Two-dimensional OHe⁹⁺ at a bond length of 0.6, odd in x: a lower bound from the local energy, built term by term

An electron moves in the xz plane around two fixed nuclei on the z axis: A, of charge 8, at z = −0.3, and B, of charge 2, at z = 0.3. Its distances are a from A and b from B. E is the lowest level that is odd in x. In atomic units, without the constant Coulomb energy between A and B,
  H = −∇²/2 + V, with V = −8/a − 2/b.
A large variational calculation gives E ≈ −17.3995 (computed), and the continuum for this symmetry starts at 0. The task is to prove a lower bound without a basis set.

The configurations are |a − b| ≤ 0.6 ≤ a + b. Let c = (a² + b² − 0.36)/(2ab), the cosine of the angle between the directions to A and B. The lowest state is unique and has no nodes beyond those that its symmetry forces, so it is χ times a function of a and b, where χ = x. As ∇²χ = 0, ∇²(χf) = χΔf, where Δf = ∇²f + 2∇χ·∇f/χ. Then
  |∇a|² = 1, |∇b|² = 1, ∇a·∇b = c, Δa = 3/a, Δb = 3/b.

The local energy of φ = χ exp(−S) is
  W = Hφ/φ = V + ΔS/2 − |∇S|²/2.
For any state ψ of this form, integration by parts gives ⟨ψ|H − W|ψ⟩ = ∫|∇ψ − ψ∇φ/φ|²/2 ≥ 0, so E ≥ inf W (Barta's inequality). Here S must be finite inside the region. It may have cusps, but no kink across a line, which would add a delta function to W. W is concave in the coefficients of S, so optimizing them is a convex problem with one constraint for each configuration, and only a few constraints are active. Adding a multiple of f to S changes W at the rate Δf/2 − ∇S·∇f. It can raise the best bound by at most its coefficient times the sum of these rates, weighted by the active constraints' Lagrange multipliers. Limits are for ε → 0⁺. Where W diverges, the constraint is that its leading coefficient is not negative, and the rates are those of that coefficient. The rates use the printed coefficients. Multipliers and optimized values are only computed. The multipliers add up to 1, apart from those where W diverges, and negligible ones are left out. “Proved” means that W ≥ the bound, with its denominators cleared, was verified rigorously for all configurations by Bernstein subdivision. Proved bounds are rounded down, and the gaps and their percentages come from the bounds and E as printed.

Start with S = αa + βb, for which
  W = (3α − 16)/(2a) + (3β − 4)/(2b) − α²/2 − β²/2 − αβc.
With β = 1.34 and α = 5.34, E ≥ −22.4 is proved, which leaves a gap of 5.0 to the computed E.
At the optimum, the active constraints are:
  (1) a = 0.5, b = 1.1 (on the axis, on the side of A): W = −α²/2 − αβ − β²/2 + 3α + 15β/11 − 196/11, multiplier 1
  (2) a = 0.6 + ε, b = ε (at B): εW → 3β/2 − 2, multiplier 3.5
  (3) a = ε, b = 0.6 + ε (at A): εW → 3α/2 − 8, multiplier 2.4
Constraint (1) lies on a = b − 0.6, where
  W = (3β − 4)/(2b) − (α + β)²/2 + 5(3α − 16)/(2(5b − 3)).

Each new term comes from a scan of simple ones, with constants sized from the variational wave function. Every candidate in turn is added, with all the coefficients roughly optimized, and one is picked by how much of the gap it closes, with a penalty for a long Δf. The other candidates shown are sampled afterwards, favouring those that gain, but leaving out any that beat it or nearly tie. Pairs of the candidates shown are tried too, though some may be skipped. A pair is kept only if it looks clearly better than those tried that include the term picked and have no tiny coefficient. The search also tries dropping a term that it added earlier, or changing any constant in it. These tries are reported only when they are adopted.

Round 1. About 50 candidates are tried for a term γf, including these:
  f = ln(0.9 − a + b), Δf = −3/(a(0.9 − a + b)) + 3/(b(0.9 − a + b)) + 2(c − 1)/(0.9 − a + b)².
  f = (a − b)⁶, Δf = 18(a − b)⁵/a − 18(a − b)⁵/b + 60(1 − c)(a − b)⁴.
  f = ln(0.3 + a), Δf = 3/(a(0.3 + a)) − 1/(0.3 + a)².
  f = ln(3 + a + b), Δf = 3/(a(3 + a + b)) + 3/(b(3 + a + b)) − 2(1 + c)/(3 + a + b)².
  f = ln(a + b), Δf = 3/(a(a + b)) + 3/(b(a + b)) − 2(1 + c)/(a + b)².
  f = ab/(0.3 + a + b), Δf = 3a/(b(0.3 + a + b)) + 3b/(a(0.3 + a + b)) + 2c/(0.3 + a + b) − a(5 + 2c)/(0.3 + a + b)² − b(5 + 2c)/(0.3 + a + b)² + 4ab(1 + c)/(0.3 + a + b)³.
With all the coefficients optimized again:
  f | rates at (1), (2), (3) | weighted sum | best γ | bound
  ln(0.9 − a + b) | −1.1, 5, −1 | 14 | 0.72 | −17.5
  (a − b)⁶ | −0.76, −0.70, −0.70 | −4.9 | −1.7 | −19.0
  ln(0.3 + a) | −5.4, 0, 5 | 6.6 | no gain (meaning under about 1% of what is left to gain)
  ln(3 + a + b) | −2.1, 0.42, 0.42 | 0.38 | no gain
  ln(a + b) | −6.4, 2.5, 2.5 | 8.4 | no gain
  ab/(0.3 + a + b) | −2.2, 1, 1 | 3.7 | 2.3 | −18.3
Keep ln(0.9 − a + b), so that S = αa + βb + γ ln(0.9 − a + b).
With γ = 0.72, β = −0.23 and α = 5.86, E ≥ −17.552 is proved, which leaves a gap of 0.15.
At the optimum, the active constraints are:
  (1) a = 0.244, b = 0.678 (on the side of A): multiplier 0.77
  (2) a = 0.52, b = 0.4 (on the side of B): multiplier 0.23

Round 2. About 50 candidates are tried for a term δf, including these:
  f = (a − b)²/(0.5 + (a − b)²), Δf = 4(9 − 154a² + 308ab − 154b²)/(25ab(1 + 2a² − 4ab + 2b²)³).
  f = 1/(a² + b²), Δf = −72/(25(a² + b²)³).
  f = ln(2 + b), Δf = 3/(b(2 + b)) − 1/(2 + b)².
  f = ln(0.3 + a + b), Δf = 3/(a(0.3 + a + b)) + 3/(b(0.3 + a + b)) − 2(1 + c)/(0.3 + a + b)².
  f = a/(a + b), Δf = 3/(a(a + b)) − (5 + 2c)/(a + b)² − 3a/(b(a + b)²) + 4a(1 + c)/(a + b)³.
  f = ab/(3 + a + b), Δf = 3a/(b(3 + a + b)) + 3b/(a(3 + a + b)) + 2c/(3 + a + b) − a(5 + 2c)/(3 + a + b)² − b(5 + 2c)/(3 + a + b)² + 4ab(1 + c)/(3 + a + b)³.
With all the coefficients optimized again:
  f | rates at (1), (2) | weighted sum | best δ | bound
  (a − b)²/(0.5 + (a − b)²) | −1.3, 0.80 | −0.82 | −0.0036 | −17.543
  1/(a² + b²) | 14, 17 | 15 | 0.0022 | −17.514
  ln(2 + b) | −0.32, 0.84 | −0.053 | −0.75 | −17.514
  ln(0.3 + a + b) | −0.98, −0.74 | −0.92 | −0.14 | −17.419
  a/(a + b) | −0.091, −2.2 | −0.58 | −0.049 | −17.522
  ab/(3 + a + b) | 0.12, 0.054 | 0.10 | 0.91 | −17.464
Keep ln(0.3 + a + b), so that S = αa + βb + γ ln(0.9 − a + b) + δ ln(0.3 + a + b).
With δ = −0.136, γ = 0.71, β = −0.107 and α = 5.9592, E ≥ −17.4191 is proved, which leaves a gap of 0.020.
At the optimum, the active constraints are:
  (1) a = 0.31, b = 0.745 (on the side of A): multiplier 0.5794
  (2) a = 0.587, b = 0.473 (on the side of B): multiplier 0.32
  (3) a = 0.085, b = 0.515 (between A and B, on the side of A): multiplier 0.1
  (4) a = 0.35, b = 0.25 (between A and B, on the side of B): multiplier 0.0006
Constraint (3) lies on a = 0.3 + 0.5ℓ, b = 0.3 − 0.5ℓ for some ℓ, where
  W = 5(9α + 10δ − 48)/(3(3 + 5ℓ)) − 150γ/((3 + 5ℓ)(9 − 10ℓ)) + 5(9β + 10δ − 12)/(3(3 − 5ℓ)) + 150γ/((3 − 5ℓ)(9 − 10ℓ)) − 200γ/(9 − 10ℓ)² − (α − β − 20γ/(9 − 10ℓ))²/2.

Round 3. About 45 candidates are tried for a term ηf, including these:
  f = b²/(0.2 + b²), Δf = 40/(1 + 5b²)³.
  f = a²/(0.2 + a²), Δf = 40/(1 + 5a²)³.
  f = 1/(a + b), Δf = −3/(a(a + b)²) − 3/(b(a + b)²) + 4(1 + c)/(a + b)³.
  f = b²/(0.5 + b²), Δf = 16/(1 + 2b²)³.
  f = b/(0.1 + a), Δf = 3/(b(0.1 + a)) − 3b/(a(0.1 + a)²) − 2c/(0.1 + a)² + 2b/(0.1 + a)³.
  f = ln(0.9 + a − b), Δf = 3/(a(0.9 + a − b)) − 3/(b(0.9 + a − b)) + 2(c − 1)/(0.9 + a − b)².
With all the coefficients optimized again:
  f | rates at (1), (2), (3), (4) | weighted sum | best η | bound
  b²/(0.2 + b²) | −1.6, −0.59, 6.3, 15 | −0.48 | no gain
  a²/(0.2 + a²) | −1.7, −3.1, 14, −1.0 | −0.58 | −0.0013 | −17.4185
  1/(a + b) | 4.9, 4.1, −57, −29 | −1.6 | −0.0057 | −17.4125
  b²/(0.5 + b²) | −1.6, 0.33, 6.6, 9.0 | −0.16 | −0.0061 | −17.4183
  b/(0.1 + a) | 6.1, 4.2, −37, 31 | 1.2 | no gain
  ln(0.9 + a − b) | 0.39, −3.8, 1.0, −12 | −0.90 | −0.0017 | −17.4177
Keep 1/(a + b), so that S = αa + βb + γ ln(0.9 − a + b) + δ ln(0.3 + a + b) + η/(a + b).
With η = −0.006, δ = −0.164, γ = 0.71, β = −0.091 and α = 5.9746, E ≥ −17.4127 is proved, which leaves a gap of 0.013.
At the optimum, the active constraints are:
  (1) a = 0.398, b = 0.832 (on the side of A): multiplier 0.586
  (2) a = 0.15, b = 0.585 (on the side of A): multiplier 0.26
  (3) a = 0.424, b = 0.31 (on the side of B): multiplier 0.15
  (4) a = 0.7, b = 0.6 (on the side of B): multiplier 0.004

Round 4. About 45 candidates are tried for a term ζf, including these:
  f = b/(0.1 + a).
  f = b²/(2 + b²), Δf = 32/(2 + b²)³.
  f = ln(0.5 + (a − b)²), Δf = 6(a − b)/(a(0.5 + (a − b)²)) − 6(a − b)/(b(0.5 + (a − b)²)) + 4(1 − c)/(0.5 + (a − b)²) + 8(a − b)²(c − 1)/(0.5 + (a − b)²)².
  f = ln(0.9 + a − b).
  f = a², Δf = 8. It makes ε²W → −2ζ² at a = 1/ε + 0.6, b = 1/ε, so ζ = 0.
  f = (a − b)⁵, Δf = 15(a − b)⁴/a − 15(a − b)⁴/b + 40(1 − c)(a − b)³.
With all the coefficients optimized again:
  f | rates at (1), (2), (3), (4) | weighted sum | best ζ | bound
  b/(0.1 + a) | 4.9, 1.6, 16, 1.9 | 5.7 | no gain
  b²/(2 + b²) | −1.15, 1.06, 1.99, −0.337 | −0.10 | no gain
  ln(0.5 + (a − b)²) | −0.50, −2.0, 1.8, 0.73 | −0.54 | −0.0074 | −17.4088
  ln(0.9 + a − b) | 0.24, 1.0, −8.1, −2.6 | −0.82 | −0.0017 | −17.4113
  (a − b)⁵ | −0.30, −1.1, 0.033, 0.0073 | −0.46 | −0.0035 | −17.4110
Keep ln(0.5 + (a − b)²), so that S = αa + βb + γ ln(0.9 − a + b) + δ ln(0.3 + a + b) + η/(a + b) + ζ ln(0.5 + (a − b)²).
With ζ = −0.0074, η = −0.006, δ = −0.164, γ = 0.682, β = −0.0615 and α = 5.9442, E ≥ −17.4092 is proved, which leaves a gap of 0.0097.

In all, S = 5.9442a − 0.0615b + 0.682 ln(0.9 − a + b) − 0.164 ln(0.3 + a + b) − 0.006/(a + b) − 0.0074 ln(0.5 + (a − b)²)
gives E ≥ −17.4092. The gap is 0.19% of the first one, and 0.056% of the binding energy. Optimized, all the terms give −17.4088, and leaving out one that was added earlier would give:
  without ln(0.9 − a + b): −17.66
  without ln(0.3 + a + b): −17.454
  without 1/(a + b): −17.4153